# Aronszajn's intermediate Hamiltonians, which keep a few squares of a positive perturbation: one C–N σ and one π bond of cyanamide with its C–N3 bond stretched to 1.35 Å

Cyanamide (CH₂N₂, SMILES NC#N, with its heavy atoms numbered from the left), with its C–N3 bond stretched from 1.15 to 1.35 Å. We keep 4 electrons in 4 localized RHF/6-31G orbitals, and freeze the other 18. Filled in the mean field: 1 = σ(C–N3), 2 = π(C–N3). Empty: 3 = π*(C–N3), 4 = σ*(C–N3). The exchange integrals (pq|pq) listed below are rounded up, to keep the repulsion positive.

H = Σ h_pq E_pq + ½ Σ (pq|rs) (E_pq E_rs − δ_qr E_ps), where E_pq = a†_p↑ a_q↑ + a†_p↓ a_q↓. It is defined by these rounded integrals, in units of 5 millihartree, with h_pq = h_qp and (pq|rs) = (qp|rs) = (rs|pq). Any others are zero.
h11 = −555, h22 = −393, h33 = −312, h44 = −320, h12 = −1, h14 = 26, h23 = 22, h24 = 1, h34 = 1
(11|11) = 151, (11|22) = 108, (11|33) = 104, (11|44) = 141, (22|22) = 104, (22|33) = 92, (22|44) = 110, (33|33) = 102, (33|44) = 105, (44|44) = 143
(12|12) = 13, (13|13) = 7, (14|14) = 34, (23|23) = 28, (24|24) = 7, (34|34) = 9
(11|14) = −4, (11|23) = −2, (22|14) = −12, (22|23) = −15, (33|14) = 5, (33|23) = 5, (44|14) = −11, (44|23) = −9
(12|13) = 3, (12|14) = −1, (12|23) = −1, (12|24) = −1, (12|34) = 9, (13|24) = 5, (13|34) = 4, (14|23) = 23, (14|34) = 1

Proved bounds are rounded outwards, and the gaps between them come from the printed numbers. Means, estimates and other approximate numbers below are rounded one at a time, so a list of them can miss its exact total in the last digit, and one that shows as zero may just be small.

Let E be the lowest energy of 4 electrons in a singlet. The plan is to write H = B + V, where B's spectrum is known and V is positive, and then to keep just enough of V. We use the whole space to decide what to keep. But the proof needs V's action on only a few states, so it also works when there are infinitely many, provided that B has only finitely many levels, and no continuum, below E. Write n1 = E_11, T12 = E_12 + E_21 and so on.

## A trial state

H is small enough to diagonalize numerically, so we use the ground state and its energy to choose a short trial state, allowing up to nine configurations and 30 determinants in all. For an upper bound, mix these configurations, where |2↑↓0⟩ means a†_1↑ a†_1↓ a†_2↑ a†_3↓ acting on the vacuum, and so on:
φ1 = |2200⟩
φ2 = |2020⟩
φ3 = |↑↑↓↓⟩ − 2|↑↓↑↓⟩ + |↑↓↓↑⟩ + |↓↑↑↓⟩ − 2|↓↑↓↑⟩ + |↓↓↑↑⟩
φ4 = |0202⟩
φ5 = |2↑↓0⟩ − |2↓↑0⟩
φ6 = |0022⟩
φ7 = |2002⟩
φ8 = |0220⟩
φ9 = |↑02↓⟩ − |↓02↑⟩
The determinant |2200⟩ has the energy −2·555 − 2·393 + 151 + 104 + 4·108 − 2·13 = −1235. By the Slater–Condon rules, the lower triangle of ⟨φi|H + 1235|φj⟩ is
φ1: 0
φ2: 28, 156
φ3: 138, 84, 4116
φ4: 34, 0, 84, 482
φ5: 0, 40, 96, 0, 190
φ6: 0, 34, 138, 28, 0, 618
φ7: 7, 9, −54, 13, 0, 7, 275
φ8: 7, 13, −54, 9, −6, 7, 0, 343
φ9: 0, 56, 96, 0, 82, 42, −8, −2, 830
Take ψ = 200 φ1 − 33 φ2 − 6 φ3 − 13 φ4 + 8 φ5 + 4 φ6 − 4 φ7 − 3 φ8 + 2 φ9. Then ⟨ψ|H + 1235|ψ⟩ = −471191 and ⟨ψ|ψ⟩ = 41867, so E ≤ −1235 − 471191/41867 ≤ −1246.25.

## Choosing the solvable part

Taking V to be the whole repulsion would leave a lowest energy of about −1913, which is far too low. So put only the repulsion of the density's fluctuation into V. That is ½ Σ (pq|rs) δE_pq δE_rs, with each δE measured from its mean in φ1, and an exact Cholesky factorization shows that it is a sum of squares. What it leaves of H is
−942 − 139.5 n1 − 45 n2 + 7 n3 + 85.5 n4 − T12 − 8.5 T23 + 1.5 T24 + T34
Squaring a_p ± a_q and its adjoint bounds each ±T_pq by n_p + n_q, by 4 − n_p − n_q, and so by 2. Use the first if φ1 has fewer than two electrons in p and q, the second if it has more, and otherwise 2. Putting those squares into V too leaves
B = −966 − 138.5 n1 − 44 n2 + 6 n3 + 84.5 n4

From here on, measure energies from −1235, so that the upper bound from ψ is −11.25. With the occupations written in a row, the lowest of B's 20 singlet levels are
−96 for 2200, −46 for 2110, 4 for 2020, 32.5 for 2101, 48.5 for 1210
Each square that we keep will have rank one, so adding it to B can lift only one level past a given energy. So a tight bound needs a square for each level of B below E. If no level lies between E and the energy of ψ, that is two squares.

## Keeping one square

Since V = H − B is positive, the Cauchy–Schwarz inequality gives V ≥ V|ψ⟩⟨ψ|V/⟨ψ|V|ψ⟩. More generally, for several states u,
V ≥ Σ V|u_j⟩ (S⁻¹)_jk ⟨u_k|V, with S_jk = ⟨u_j|V|u_k⟩,
because the difference is (1 − R)† V (1 − R), for R = Σ |u_j⟩ (S⁻¹)_jk ⟨u_k|V. Call B plus the right-hand side H′. It acts on each u just as H does, so it is best to start with a good trial state.
For the normalized ψ, V has a mean of about 76.9, and Vψ has a length of about 88.8, with 87% of its weight on 2200, 6.4% on 0202 and 4.8% on 1111, leaving out any smaller parts.

The lowest levels of H′ are now about −46.06, −11.52 and 4.61. In its lowest state, the part of V that has been left out has a mean of about 141.00.

## The second square

Let w be the lowest state of H′, normalized, and V′ the part of V that is left out. Adding a state χ to the u raises the energy of w by ⟨χ|V′|w⟩²/⟨χ|V′|χ⟩, but the lowest level can't rise past the present second one. For each new square, we evaluate that formula for every configuration of up to six determinants that the u don't already span. The leading candidates are those in the top three, either by that formula or by their weight in w. Here are the leading candidates out of 20 configurations, with computed values.

|2200⟩: weight 0.003 in w, raises its energy by 0.76, new lowest level −45.83
|2↑↓0⟩ − |2↓↑0⟩: weight 0.997 in w, raises its energy by 140.99, new lowest level −11.53
|↑20↓⟩ − |↓20↑⟩: weight 0.000 in w, raises its energy by 9.72, new lowest level −40.95
|↑↓↑↓⟩ − |↑↓↓↑⟩ − |↓↑↑↓⟩ + |↓↑↓↑⟩: weight 0.000 in w, raises its energy by 1.68, new lowest level −45.03
|↑02↓⟩ − |↓02↑⟩: weight 0.000 in w, raises its energy by 8.91, new lowest level −41.49

Take χ1 = |2↑↓0⟩ − |2↓↑0⟩. For the normalized χ1, V has a mean of about 141.0, and Vχ1 has a length of about 159.1, with 79% of its weight on 2110, 6.6% on 1021, 5.4% on 1201 and 4.6% on 0112, leaving out any smaller parts.

The lowest levels of H′ are now about −11.53, 1.52 and 32.70. In its lowest state, the part of V that has been left out has a mean of about 0.56.
The lowest level is now within about 12% of the upper bound, which is our rule for stopping.

## Proving the bound

Completing squares in two different orders shows that the number of levels of H′ below L is the number of levels of B below L, less the number of negative eigenvalues of the Weinstein–Aronszajn matrix
W_jk = S_jk + ⟨u_j|V (B − L)⁻¹ V|u_k⟩.
Take L = −11.54, which has two levels of B below it. With the states as written, and not normalized, the lower triangle of W is about
ψ: −683
χ1: 522, −725
Gaussian elimination in exact arithmetic, on the unrounded matrix, gives pivots of about −683 and −325, of which two are negative. So H′ has no level below L, and E ≥ −1235 − 11.54 = −1246.54.

## Result

So −1246.54 ≤ E ≤ −1246.25 is proved for this Hamiltonian. The window is 0.29 wide (about 1.4 millihartree), against the 11.25 by which the upper bound lies below the mean-field determinant. Diagonalizing in floating point gives E ≈ −1246.37, which isn't part of the proof.

# The same method for 5 electrons in 4 orbitals of ZnNH₂ with its N–H4 bond stretched to 1.20 Å

ZnNH₂, with its N–H4 bond stretched from 1.02 to 1.20 Å. We keep 5 electrons in 4 localized ROHF/def2-SVP orbitals of the doublet, and freeze the other 34. Filled in the mean field: 1 = σ(N–H4), 2 = p(N). Half filled: 3 = sp(Zn). Empty: 4 = σ*(N–H4). The exchange integrals (pq|pq) listed below are rounded up, to keep the repulsion positive.

H = Σ h_pq E_pq + ½ Σ (pq|rs) (E_pq E_rs − δ_qr E_ps), where E_pq = a†_p↑ a_q↑ + a†_p↓ a_q↓. It is defined by these rounded integrals, in units of 10 millihartree, with h_pq = h_qp and (pq|rs) = (qp|rs) = (rs|pq). Any others are zero.
h11 = −240, h22 = −210, h33 = −108, h44 = −171, h13 = −4, h14 = −31, h34 = 1
(11|11) = 66, (11|22) = 49, (11|33) = 19, (11|44) = 62, (22|22) = 60, (22|33) = 22, (22|44) = 48, (33|33) = 34, (33|44) = 18, (44|44) = 64
(12|12) = 4, (13|13) = 1, (14|14) = 18, (24|24) = 3, (34|34) = 1
(11|13) = 2, (11|14) = 4, (11|34) = −1, (22|13) = 1, (22|14) = 13, (22|34) = 1, (33|13) = −1, (33|14) = 2, (33|34) = 1, (44|13) = 3, (44|14) = 2, (44|34) = −1
(12|24) = 2, (13|14) = −1, (14|34) = 1

Let E be the lowest energy of 5 electrons in a doublet.

## A trial state

H is small enough to diagonalize numerically, so we use the ground state and its energy to choose a short trial state, allowing up to nine configurations and 30 determinants in all. For an upper bound, mix these configurations, where |22↑0⟩ means a†_1↑ a†_1↓ a†_2↑ a†_2↓ a†_3↑ acting on the vacuum, and so on:
φ1 = |22↑0⟩
φ2 = |02↑2⟩
φ3 = |20↑2⟩
φ4 = |220↑⟩
φ5 = |↑220⟩
φ6 = |022↑⟩
The determinant |22↑0⟩ has the energy −2·240 − 2·210 − 108 + 66 + 60 + 4·49 + 2·19 + 2·22 − 2·4 − 1 = −613. By the Slater–Condon rules, the lower triangle of ⟨φi|H + 613|φj⟩ is
φ1: 0
φ2: 18, 132
φ3: 3, 4, 97
φ4: 2, 1, 0, 55
φ5: 1, −1, 0, 0, 50
φ6: 1, −3, 0, 1, −3, 116
Take ψ = 100 φ1 − 13 φ2 − 2 φ3 − 3 φ4 − 2 φ5 − φ6. Then ⟨ψ|H + 613|ψ⟩ = −26143 and ⟨ψ|ψ⟩ = 10187, so E ≤ −613 − 26143/10187 ≤ −615.56.

## Choosing the solvable part

Taking V to be the whole repulsion would leave a lowest energy of about −1083, which is far too low. So put only the repulsion of the density's fluctuation into V. That is ½ Σ (pq|rs) δE_pq δE_rs, with each δE measured from its mean in φ1, and an exact Cholesky factorization shows that it is a sum of squares. What it leaves of H is
−547 − 35.5 n1 − 3.5 n2 − 10 n3 + 24 n4 + T14 + 2.5 T34
Squaring a_p ± a_q and its adjoint bounds each ±T_pq by n_p + n_q, by 4 − n_p − n_q, and so by 2. Use the first if φ1 has fewer than two electrons in p and q, the second if it has more, and otherwise 2. Putting those squares into V too leaves
B = −549 − 35.5 n1 − 3.5 n2 − 12.5 n3 + 21.5 n4

From here on, measure energies from −613, so that the upper bound from ψ is −2.56. With the occupations written in a row, the lowest of B's 20 doublet levels are
−35.5 for 2120, −26.5 for 2210, −10.5 for 2021, −3.5 for 1220, −1.5 for 2111 (two states), 7.5 for 2201, 21.5 for 1121 (two states)
Each square that we keep will have rank one, so adding it to B can lift only one level past a given energy. So a tight bound needs a square for each level of B below E. If no level lies between E and the energy of ψ, that is four squares.

## Keeping one square

For the normalized ψ, V has a mean of about 22.0, and Vψ has a length of about 26.7, with 79% of its weight on 2210 and 20% on 0212, leaving out any smaller parts.

The lowest levels of H′ are now about −35.50, −10.50 and −3.51. In its lowest state, the part of V that has been left out has a mean of about 54.50.

## The second square

Here are the leading candidates out of 20 configurations, with computed values.

|22↑0⟩: weight 0.000 in w, raises its energy by 0.00, new lowest level −35.50
|220↑⟩: weight 0.000 in w, raises its energy by 0.00, new lowest level −35.50
|2↑20⟩: weight 1.000 in w, raises its energy by 54.50, new lowest level −10.50
2|↑↑2↓⟩ − |↑↓2↑⟩ − |↓↑2↑⟩: weight 0.000 in w, raises its energy by 2.14, new lowest level −34.58
|0↑22⟩: weight 0.000 in w, raises its energy by 4.53, new lowest level −32.88

Take χ1 = |2↑20⟩. For the normalized χ1, V has a mean of about 54.5, and Vχ1 has a length of about 59.6, with 84% of its weight on 2120, 9.1% on 0122 and 7.0% on 1121, leaving out any smaller parts.

The lowest levels of H′ are now about −10.50, −3.51 and −2.61. In its lowest state, the part of V that has been left out has a mean of about 71.50.

## The third square

|22↑0⟩: weight 0.000 in w, raises its energy by 0.00, new lowest level −10.50
|220↑⟩: weight 0.000 in w, raises its energy by 0.00, new lowest level −10.50
|202↑⟩: weight 1.000 in w, raises its energy by 71.50, new lowest level −3.51
|↑022⟩: weight 0.000 in w, raises its energy by 5.55, new lowest level −8.26
|022↑⟩: weight 0.000 in w, raises its energy by 0.26, new lowest level −10.37

Take χ2 = |202↑⟩. For the normalized χ2, V has a mean of about 71.5, and Vχ2 has a length of about 74.7, with 92% of its weight on 2021 and 7.9% on 1022, leaving out any smaller parts.

The lowest levels of H′ are now about −3.51, −2.61 and −1.92. In its lowest state, the part of V that has been left out has a mean of about 52.66.

## The fourth square

|22↑0⟩: weight 0.010 in w, raises its energy by 1.08, new lowest level −2.93
|↑220⟩: weight 0.989 in w, raises its energy by 52.66, new lowest level −2.63
|↑2↓↑⟩ − |↓2↑↑⟩: weight 0.000 in w, raises its energy by 0.48, new lowest level −3.29
|02↑2⟩: weight 0.000 in w, raises its energy by 0.03, new lowest level −3.49

Take χ3 = |↑220⟩. For the normalized χ3, V has a mean of about 53.5, and Vχ3 has a length of about 54.0, with 98% of its weight on 1220, leaving out any smaller parts.

The lowest levels of H′ are now about −2.63, −1.92 and −1.50. In its lowest state, the part of V that has been left out has a mean of about 0.08.
The lowest level is now within about 12% of the upper bound, which is our rule for stopping.

## Proving the bound

Take L = −2.63, which has four levels of B below it. With the states as written, and not normalized, the lower triangle of W is about
ψ: −172
χ1: 0, −14.4
χ2: 26.4, 0, −573
χ3: −662, 0, 140, −3236
Gaussian elimination in exact arithmetic, on the unrounded matrix, gives pivots of about −172, −14, −569 and −691, of which four are negative. So H′ has no level below L, and E ≥ −613 − 2.63 = −615.63.

## Result

So −615.63 ≤ E ≤ −615.56 is proved for this Hamiltonian. The window is 0.07 wide (about 0.70 millihartree), against the 2.56 by which the upper bound lies below the mean-field determinant. Diagonalizing in floating point gives E ≈ −615.59, which isn't part of the proof.